Bosons with pair hopping on the square lattice at filling 1

Each site of the infinite square lattice holds any number of bosons, n = b†b. A site has 4 neighbours.
H = −Σ_⟨ij⟩ K_ij + Σ u_i, with K_ij = b_i†b_j + (1/3)b_i†²b_j² + h.c. and u = 6n(n − 1).
Bound e, the lowest energy per site at mean density ⟨n⟩ = 1.

Bounds and percentage ranges are rounded outwards (lower ends down, upper ends up), and the tail's coefficients down. Gaps and other percentages come from the printed numbers.

Anderson's bound writes H as a sum of overlapping cluster Hamiltonians h, each at least its lowest level. Single bonds need no chemical potential here. Each h conserves N = Σ n, so small N can be diagonalized (levels at or near the minimum are rounded down, to certified floors). For the tail of large N, h is bounded by a sum of one-site floors, since K_ij ≤ κ_i + κ_j with κ = (2/3)n + (1/3)n².
A bond has h = −K₁₂ + ¼(u₁ + u₂). On |1, 1⟩, |2, 0⟩ (symmetrized) it is [0, −2; −2, 7/3]. For N = 0…2 the lowest levels are 0, −1, −1.1488. For whole n the floor is (7/6)n² − (13/6)n ≥ n − 2 on each end, so h ≥ N − 4, which is at least −1 from N = 3 on. So e ≥ 2 × (−1.1488) ≥ −2.298.

For the star of bonds around a site, let h be 0.6u − 1.87n at the centre, plus the mean of 0.4u − 0.21n − 2K over its 4 neighbours. For N = 0…10 the lowest levels are 0, −2.312, −2.946, −3.366, −3.591, −3.5939, −3.287, −2.716, −1.901, −0.843, 0.47. For whole n the floor is (44/15)n² − 6.8034n ≥ n − 4.8701 on the centre and (13/30)n² − 0.98584n ≥ n − 2.2384 on each of 4 tips, so h ≥ N − 13.8237, which is at least −2.8237 from N = 11 on. The stars add up to H with u replaced by u − 2.08n, so e ≥ 2.08 − 3.5939 ≥ −1.514.

Trial states bound e from above. The best Gutzwiller product of one-site states that was found has probabilities P(0), P(1), … ≈ 0.177, 0.659, 0.150, 0.013, 0.001, <0.001, … with |⟨b⟩| = 0.87. From its unrounded amplitudes, on-site energy 2.305 and hopping −3.336 give e ≤ −1.031. Products of clusters of 2 sites, holding 1/4 of the bonds, give −1.063. Those of 4 sites, holding 1/2 of the bonds, give −1.101.

In the table, a cluster's bonds first have equal weights within a class, each with its share of its ends. Then each u, n and bond gets its own weight. The chemical potential is optimized for every entry. Sectors up to the listed N are certified one by one, on symmetric states, which hold the lowest level by Perron–Frobenius. A double star is a bond and every bond that touches it. 'With all neighbours' adds every adjacent site, and all bonds among them. Gaps from the reweighted bounds to −1.101 are relative to T = 3.31, the size of the hopping energy in the cluster product.
clusters | sites | N ≤ | states in the largest sector | e ≥ (equal) | e ≥ (reweighted) | gap | seconds
bonds | 2 | 24 | 13 | −2.298 | −2.298 | 36% | 0.1
4-rings | 4 | 8 | 29 | −1.690 | −1.690 | 18% | 0.09
stars | 5 | 11 | 121 | −1.538 | −1.514 | 12% | 0.4
two 4-rings on one bond | 6 | 13 | 2184 | −1.520 | −1.485 | 12% | 2
double stars | 8 | 17 | 11514 | −1.436 | −1.386 | 8.6% | 8
bonds with all neighbours | 8 | 17 | 88605 | −1.426 | −1.381 | 8.5% | 65

Once averaged over the lattice's symmetries, a state has the same ⟨n⟩, ⟨u⟩ and ⟨K⟩ throughout each class, and reweighting exploits that. The optimum of the equally weighted bonds with all neighbours has these uncertified averages:
part | averages | its best share of the class's u or K
α: 2 sites of degree 4 | ⟨n⟩ = 1.00, ⟨u⟩ = 2.00 | 0.65
β: 2 sites of degree 1 | ⟨n⟩ = 0.99, ⟨u⟩ = 1.56 | 0.08
γ: 4 sites of degree 2 | ⟨n⟩ = 1.00, ⟨u⟩ = 1.89 | 0.27
1 bond α–α | ⟨K⟩ = 1.59 | 0.25
2 bonds α–β | ⟨K⟩ = 1.66 | 0.21
4 bonds α–γ | ⟨K⟩ = 1.64 | 0.48
2 bonds γ–γ | ⟨K⟩ = 1.75 | 0.06
After reweighting, ⟨u⟩ = 1.99 on sites and ⟨K⟩ = 1.68 on bonds. Leaving the weights of n, of u or of the bonds unoptimized gives −1.397, −1.420 or −1.418. With all weights free, also making equivalent sites agree on every P(n) up to n = 4 adds nothing visible. At the reweighted optimum (−1.381) the 8-site cluster has N = 8, and P(n) ≈ 0.156, 0.696, 0.139, 0.009, <0.001, … on a site of degree 4, against 0.171, 0.670, 0.147, 0.011, 0.001, <0.001, … in the cluster product. Thus −1.381 ≤ e ≤ −1.101, and the Gutzwiller bound is too high by 2.1% to 11% of T.

With the hopping scaled by s, using reweighted two 4-rings on one bond:
s | e ≥ | Gutzwiller e ≤ | its largest |⟨b⟩|
1/4 | −0.061 | 0.000 | 0
1/2 | −0.281 | 0.000 | 0
3/4 | −0.747 | −0.312 | 0.74
5/4 | −2.405 | −1.943 | 0.92
As e is concave in s, the true hopping energy at s = 1 is at least (−2.405 + 1.101)/0.25 = −5.216 and at most (−1.101 + 0.281)/0.5 = −1.64.